Bounds on the magnetization of the t–J model on the chain at n = 3/5

Spin-½ electrons move on an infinite one-dimensional lattice, and the operators c are projected so that no site is doubly occupied. The bonds are j–(j+1). Each site has two bonds.

  H = Σ_bonds [−t T_ij + J(S_i·S_j − (1/4) n_i n_j)],

with T_ij = Σ_σ (c†_iσ c_jσ + h.c.), n_i = n_i↑ + n_i↓ and S_i the spin at i. Here t = 1 and J = 0.5. There are n = 3/5 electrons per site. Let m be twice the total Sᶻ per site, and e(m) the lowest energy per site at that m. How large can m be in a ground state, with and without a field term −b m?

Bounds are rounded outwards (lower ones down, upper ones up), and trial values Φ up. Percentages come from the printed numbers, and the percentage of saturation is rounded up.

Lower bounds come from Anderson's argument. In a symmetry-averaged state equivalent terms have equal means, so one cell of H − μ Σ n_i − 2bSᶻ has the same mean as any cluster operator h with the same total coefficient for each type of term. That mean is at least the lowest level of h over all particle numbers. The coefficients are optimized on the sites 0 1 2 3 4, and then on 0 1 2 3 4 5 6 7 8, there with T_ij and S_i·S_j allowed on further pairs, in 5 s a point. Upper bounds are from matrix-product states of bond dimension up to 56. The gap between the two is given relative to the energy 0.6577 that the lowest trial state gains over uncorrelated sites, filled at random. These have energy −0.0450.

At m = 1/15, with sites numbered from 1 as listed, the coefficients on five sites, at μ = 0 and b = 0.03, round to
  h = −0.29(T_12 + T_45)/2 − 0.71(T_23 + T_34)/2 + 0.2(S_1·S_2 + S_4·S_5)/2 + 0.3(S_2·S_3 + S_3·S_4)/2 − 0.05(n_1 n_2 + n_4 n_5)/2 − 0.075(n_2 n_3 + n_3 n_4)/2 + 0.08(n_1 + n_5)/2 − 0.02(n_2 + n_4)/2 − 0.06 n_3 − 0.03(Sᶻ_2 + Sᶻ_4)/2 − 0.03 Sᶻ_3.
With 0, 1, 2, … electrons the lowest levels are about 0.00, −0.57, −0.742, −0.748, −0.68, −0.36. The proved minimum gives e ≥ −0.7480 + 0.03 × 1/15 = −0.7460. A separate certificate, not shown, has less rounded coefficients, and its own minimum over all particle numbers gives −0.7455.

At m = 7/15, the coefficients on five sites, at μ = 0.13 and b = 0.23, round to
  h = −0.29(T_12 + T_45)/2 − 0.71(T_23 + T_34)/2 + 0.16(S_1·S_2 + S_4·S_5)/2 + 0.34(S_2·S_3 + S_3·S_4)/2 − 0.06(n_1 n_2 + n_4 n_5)/2 − 0.065(n_2 n_3 + n_3 n_4)/2 + 0.08(n_1 + n_5)/2 − 0.1(n_2 + n_4)/2 − 0.11 n_3 − 0.09(Sᶻ_1 + Sᶻ_5)/2 − 0.21(Sᶻ_2 + Sᶻ_4)/2 − 0.16 Sᶻ_3.
The levels are about 0.00, −0.66, −0.861, −0.864, −0.80, −0.52. The proved minimum gives e ≥ −0.8638 + 0.13 × 0.6 + 0.23 × 7/15 ≥ −0.6785. A separate certificate with less rounded coefficients gives −0.6784.

The table's other lower bounds, including all those on 9 sites, come from separate certificates that are not shown. Unless stated otherwise, what follows uses the better lower bound in each row. Full polarization is m = 3/5. Each certificate holds at every m, as a line of slope b below e(m).
m | lower bound, 5 sites | lower bound, 9 sites | upper bound | gap | the better bound's line
0 | −0.7464 | −0.7151 | −0.7027 | 1.9% | −0.7151
1/15 | −0.7455 | −0.7136 | −0.7010 | 1.9% | −0.7168 + 0.048m
1/5 | −0.7371 | −0.7005 | −0.6886 | 1.8% | −0.7279 + 0.137m
1/3 | −0.7084 | −0.6784 | −0.6667 | 1.8% | −0.7444 + 0.198m
2/5 | −0.6935 | −0.6642 | −0.6530 | 1.7% | −0.753 + 0.222m
7/15 | −0.6784 | −0.6489 | −0.6381 | 1.6% | −0.7595 + 0.237m
3/5 | −0.6473 | −0.6156 | −0.6054 | 1.6% | –
At full polarization any large enough b will do, so no line is listed.

Without a field, no line may lie above a trial energy at the ground state's m. Here the state with m = 0 reaches −0.7027, so m ≤ (−0.7027 + 0.7279)/0.137 ≤ 0.19. That is 32% of saturation at most. By convexity and spin reversal e(0) is the minimum, so full polarization costs at least −0.6156 + 0.7027 = 0.0871 and at most −0.6054 + 0.7151 = 0.1097 per site. To beat the state with m = 1/3, saturation needs b ≥ (−0.6156 + 0.6667)/(4/15) ≥ 0.191.

In a field, m minimizes e − bm. A line a + sm and a trial value Φ of e − bm then require a + (s − b)m ≤ Φ.
  At b = 0.04 the state with m = 1/15 reaches −0.7036, so m ≤ (−0.7036 + 0.7279)/(0.137 − 0.04) ≤ 0.26.
  At b = 0.1 the state with m = 1/5 reaches −0.7086, so m ≤ (−0.7086 + 0.7530)/(0.222 − 0.1) ≤ 0.37.
  At b = 0.14 the state with m = 1/5 reaches −0.7166, so m ≥ (−0.7166 + 0.7151)/(0 − 0.14) ≥ 0.01 and m ≤ (−0.7166 + 0.7595)/(0.237 − 0.14) ≤ 0.45.
  At b = 0.18 the state with m = 1/3 reaches −0.7267, so m ≥ (−0.7267 + 0.7168)/(0.048 − 0.18) ≥ 0.07 and m ≤ (−0.7267 + 0.7595)/(0.237 − 0.18) ≤ 0.58.

Convexity also brackets the field that holds a given m between chords (lower limits under 0.01 are left out):
  m = 1/15: b ≤ (−0.6667 + 0.7136)/(4/15) ≤ 0.18
  m = 1/5: b ≥ (−0.7005 + 0.7027)/0.2 ≥ 0.01 and b ≤ (−0.6381 + 0.7005)/(4/15) ≤ 0.24
  m = 1/3: b ≥ (−0.6784 + 0.7010)/(4/15) ≥ 0.08 and b ≤ (−0.6054 + 0.6784)/(4/15) ≤ 0.28
  m = 2/5: b ≥ (−0.6642 + 0.6886)/0.2 ≥ 0.12 and b ≤ (−0.6054 + 0.6642)/0.2 ≤ 0.30
  m = 7/15: b ≥ (−0.6489 + 0.6886)/(4/15) ≥ 0.14 and b ≤ (−0.6054 + 0.6489)/(2/15) ≤ 0.33